Weighted cluster bounds for the extended Hubbard model on a chain with triangles and five sites per cell at n = 1

Spin-½ electrons move on an infinite one-dimensional lattice with sites A, B, C, D and E in each cell. Each cell's bonds, with the far end's cell offset in brackets, are of four types:
  α: A–B, A–C
  β: B–C
  γ: B–D, B–E, C–D, C–E
  δ: E–D(1)
Coordination numbers are 2 for A, 4 for B and C, and 3 for D and E.

  H = Σ_bonds [−t T_ij + V q_i q_j] + Σ_sites (U/2) q_i²,

with T_ij = Σ_σ (c†_iσ c_jσ + h.c.) and q_i = n_i − 1. Here t = 1, V = 2 and U = 6. There is n = 1 electron per site, and e is the ground-state energy per site. How well do clusters of 2 to 8 sites bound e from below?

Bounds are rounded outwards (lower ones down, upper ones up), and levels are rounded down unless marked “about”. Unless stated otherwise, gaps and percentages come from the printed numbers.

Single bonds. Sharing each site's terms equally among its bonds writes H as a sum of two-site operators h.
  α, 2 per cell (1 = A, 2 = B): h = −T_12 + 2 q_1 q_2 + 1.5 q_1² + 0.75 q_2². With N = 0 to 4 electrons the lowest levels are 4.25, 1.125 − 0.125√73 ≥ 0.0569, 0.125 − 0.125√257 ≥ −1.8790, 1.125 − 0.125√73 ≥ 0.0569 and 4.25.
  β, 1 per cell (1 = B, 2 = C): h = −T_12 + 2 q_1 q_2 + 0.75(q_1² + q_2²). The levels are 3.5, −0.25, −0.25 − 0.25√65 ≥ −2.2656, −0.25 and 3.5.
  γ, 4 per cell (1 = B, 2 = D): h = −T_12 + 2 q_1 q_2 + 0.75 q_1² + q_2². The levels are 3.75, 0.875 − 0.125√65 ≥ −0.1328, −0.125 − 0.125√257 ≥ −2.1290, 0.875 − 0.125√65 ≥ −0.1328 and 3.75.
  δ, 1 per cell (1 = E, 2 = D): h = −T_12 + 2 q_1 q_2 + (q_1² + q_2²). The levels are 4, 0, −2, 0 and 4.
The minima add, so e ≥ [2 × (−1.879) − 2.2656 + 4 × (−2.129) − 2]/5 ≥ −3.3080.

Upper bounds come from trial states. Uncorrelated sites, filled at random so as to minimize just the on-site terms, have energy 0. A Hartree–Fock state in a doubled cell (local spins up to 0.42, hardly any net spin) gives e ≤ −0.5713. Matrix-product states of bond dimension 16, 40 and 100 give e ≤ −0.6334, −0.6377 and −0.6383. A gap is the distance from a lower bound to −0.6383, relative to the energy 0.6383 gained over the uncorrelated sites.

Anderson's clusters. Averaging a ground state over the lattice's symmetries keeps its energy and gives equivalent terms equal means. The equivalent sites are B ~ C and D ~ E. So if a cluster operator h has the same total coefficient, for each type of term, as one cell of H − μ Σ q_i, then 5e = ⟨h⟩, which is at least the lowest level λ of h over all sectors of particle number and Sᶻ. Each bound has its own best μ, and a cluster's means refer to a mixture of the lowest states of h with the right density. Several clusters (I, II, …) may share h, and then their λ add. In equal sharing, each of them counts once for every symmetric copy that it has per cell. The table gives the lower bound on e when each total is shared equally, and when the shares are optimized. Sites are named by position, so B1 is site B of cell 1.
row | sites | shape | bonds | largest sector | equal weights | optimized | gap | seconds
(a) | A0 B0 C0; B0 E0 D1 | triangle; path | 2α 1β; 1γ 1δ | 9 | −2.2231 | −1.9473 | 205% | 0.1
(b) | A0 B0 C0 D0; B0 C0 E0 D1 | two triangles; triangle, one dangling site | 2α 1β 2γ; 1β 2γ 1δ | 36 | −1.0491 | −0.9399 | 47% | 0.2
(c) | A0 B0 C0 E0 D1 | two triangles, one dangling site | 2α 1β 2γ 1δ | 100 | −1.0188 | −0.8573 | 34% | 0.1
(d) | A0 B0 C0 D0 E0 D1 | three triangles, one dangling site | 2α 1β 4γ 1δ | 400 | −0.8016 | −0.7187 | 13% | 0.4
(e) | E0 A1 B1 C1 D1 E1 D2 | three triangles, two dangling sites | 2α 1β 4γ 2δ | 1225 | −0.7284 | −0.6720 | 5.3% | 0.8
(f) | A0 B0 C0 E0 A1 B1 C1 D1 | four triangles | 4α 2β 4γ 1δ | 4900 | −0.8288 | −0.8288 | 30% | 2
(g) | A0 B0 C0 D0 E0 B1 C1 D1 | four triangles | 2α 2β 6γ 1δ | 4900 | −0.8624 | −0.6789 | 6.4% | 4
With equal weights (f) and (g) each lose to some smaller cluster. Optimized, (d) with 6 sites beats every equal-weight row.

Number the sites as listed, from 1. Row (a) has bonds α 12 13, β 23 in I and γ 12, δ 23 in II. Its optimized weights, at μ = −1.17, round to
  h on I = −2(T_12 + T_13)/2 − T_23 + 3 q_1² + 2.17(q_2² + q_3²)/2 + 4(q_1 q_2 + q_1 q_3)/2 + 2 q_2 q_3 + 1.17 q_1 − 0.05(q_2 + q_3)/2.
  h on II = −4 T_12 − T_23 + 3.83 q_1² + 5.79 q_2² + 0.21 q_3² + 8 q_1 q_2 + 2 q_2 q_3 + 2.39 q_1 + 2.39 q_2 − 0.05 q_3.
With 0, 1, 2, … electrons the lowest levels are about 10.05, 2.66, −2.30, −2.349, −0.38, 3.68, 12.29 on I; 15.10, −0.84, −7.387, −7.387, −7.388, 3.86, 24.56 on II. The proved minima give e ≥ [−2.3494 − 7.3880]/5 ≥ −1.9475. A separate certificate, not shown, has less rounded coefficients, and its own minima over all particle numbers give −1.9473.

Row (c) has bonds α 12 13, β 23, γ 24 34, δ 45. Its optimized weights, at μ = 0.08, round to
  h = −2(T_12 + T_13)/2 − T_23 − 4(T_24 + T_34)/2 − T_45 + 3 q_1² + 6(q_2² + q_3²)/2 + 5.98 q_4² + 0.02 q_5² + 4(q_1 q_2 + q_1 q_3)/2 + 2 q_2 q_3 + 8(q_2 q_4 + q_3 q_4)/2 + 2 q_4 q_5 − 0.08 q_1 − 0.16(q_2 + q_3)/2 − 0.22 q_4 + 0.06 q_5.
The levels are about 31.40, 13.67, 2.53, −2.79, −4.283, −4.286, −4.294, −1.35, 4.01, 13.61, 30.60. The proved minimum gives e ≥ −4.2942/5 ≥ −0.8589. A separate certificate with less rounded coefficients gives −0.8573.

Row (d) has bonds α 12 13, β 23, γ 24 25 34 35, δ 56. Its optimized weights, at μ = 0.06, round to
  h = −2(T_12 + T_13)/2 − T_23 − 1.43(T_24 + T_34)/2 − 2.57(T_25 + T_35)/2 − T_56 + 3 q_1² + 6(q_2² + q_3²)/2 − 0.2 q_4² + 5.43 q_5² + 0.77 q_6² + 4(q_1 q_2 + q_1 q_3)/2 + 2 q_2 q_3 − 0.05(q_2 q_4 + q_3 q_4)/2 + 8.05(q_2 q_5 + q_3 q_5)/2 + 2 q_5 q_6 − 0.06 q_1 − 0.12(q_2 + q_3)/2 − 0.08 q_4 − 0.07 q_5 + 0.03 q_6.
The levels are about 31.30, 14.87, 4.58, −0.91, −3.11, −3.593, −3.594, −3.596, −2.79, 0.19, 5.77, 14.65, 30.70. The proved minimum gives e ≥ −3.5964/5 ≥ −0.7193. A separate certificate with less rounded coefficients gives −0.7187.

Row (e) has bonds α 23 24, β 34, γ 35 36 45 46, δ 15 67. In its certificate, at μ = 0.1, h is the sum over rows of the coefficient times the average of the operators.
operators | equal share | mean at equal shares (uncertified) | optimized coefficient, rounded
q_i² on D and E, total 6:
  q_1², q_7² | 1/2 | 0.12 | 0.1
  q_5², q_6² | 1/2 | 0.28 | 5.9
q_i on D and E, total −0.2:
  q_1, q_7 | 1/2 | 0.01 | −0.06
  q_5, q_6 | 1/2 | −0.01 | −0.14
The terms that leave no choice add −2(T_23 + T_24)/2 − T_34 − 4(T_35 + T_36 + T_45 + T_46)/4 − (T_15 + T_67)/2 + 3 q_2² + 6(q_3² + q_4²)/2 + 4(q_2 q_3 + q_2 q_4)/2 + 2 q_3 q_4 + 8(q_3 q_5 + q_3 q_6 + q_4 q_5 + q_4 q_6)/4 + 2(q_1 q_5 + q_6 q_7)/2 − 0.1 q_2 − 0.2(q_3 + q_4)/2.
The levels are about 31.50, 18.30, 7.99, 3.11, −1.21, −2.85, −3.366, −3.360, −3.358, −2.99, −0.63, 3.15, 9.14, 18.60, 30.50. The proved minimum gives e ≥ −3.3657/5 ≥ −0.6732. A separate certificate with less rounded coefficients gives −0.6720. Equal weights let ⟨q_5²⟩ exceed ⟨q_1²⟩ by 0.16, and the optimum brings both to about 0.25.

Reweighting (e) gains 0.0564, or 63% of its gap at equal weights. By the unrounded bounds of separate runs, reweighting only q_i² gives over 99% of that gain and only q_i gives under 1%.

The gap 0.0337 of (e) splits among the terms of H by the difference of their uncertified means:
term | coefficient per site | mean in the bound | in the best trial state | part of the gap
T_ij on α bonds | −0.4 | 0.7421 | 0.7765 | −0.014
T_ij on β bonds | −0.2 | 0.2101 | 0.0932 | 0.023
T_ij on γ bonds | −0.8 | 0.6330 | 0.5905 | 0.034
T_ij on δ bonds | −0.2 | 1.2035 | 1.0187 | 0.037
q_i² on A | 0.6 | 0.1585 | 0.1508 | −0.005
q_i² on B and C | 1.2 | 0.2096 | 0.1738 | −0.043
q_i² on D and E | 1.2 | 0.2489 | 0.2052 | −0.052
q_i q_j on α bonds | 0.8 | −0.0698 | −0.0666 | 0.003
q_i q_j on β bonds | 0.4 | −0.0176 | −0.0151 | 0.001
q_i q_j on γ bonds | 1.6 | −0.0672 | −0.0487 | 0.030
q_i q_j on δ bonds | 0.4 | −0.1524 | −0.1022 | 0.020

Result: −0.6720 ≤ e ≤ −0.6383, a gap of 5.3%. The lower bound comes from the separate certificate for row (e). The best mean-field energy found, −0.5713, is too high by 0.0670 to 0.1007.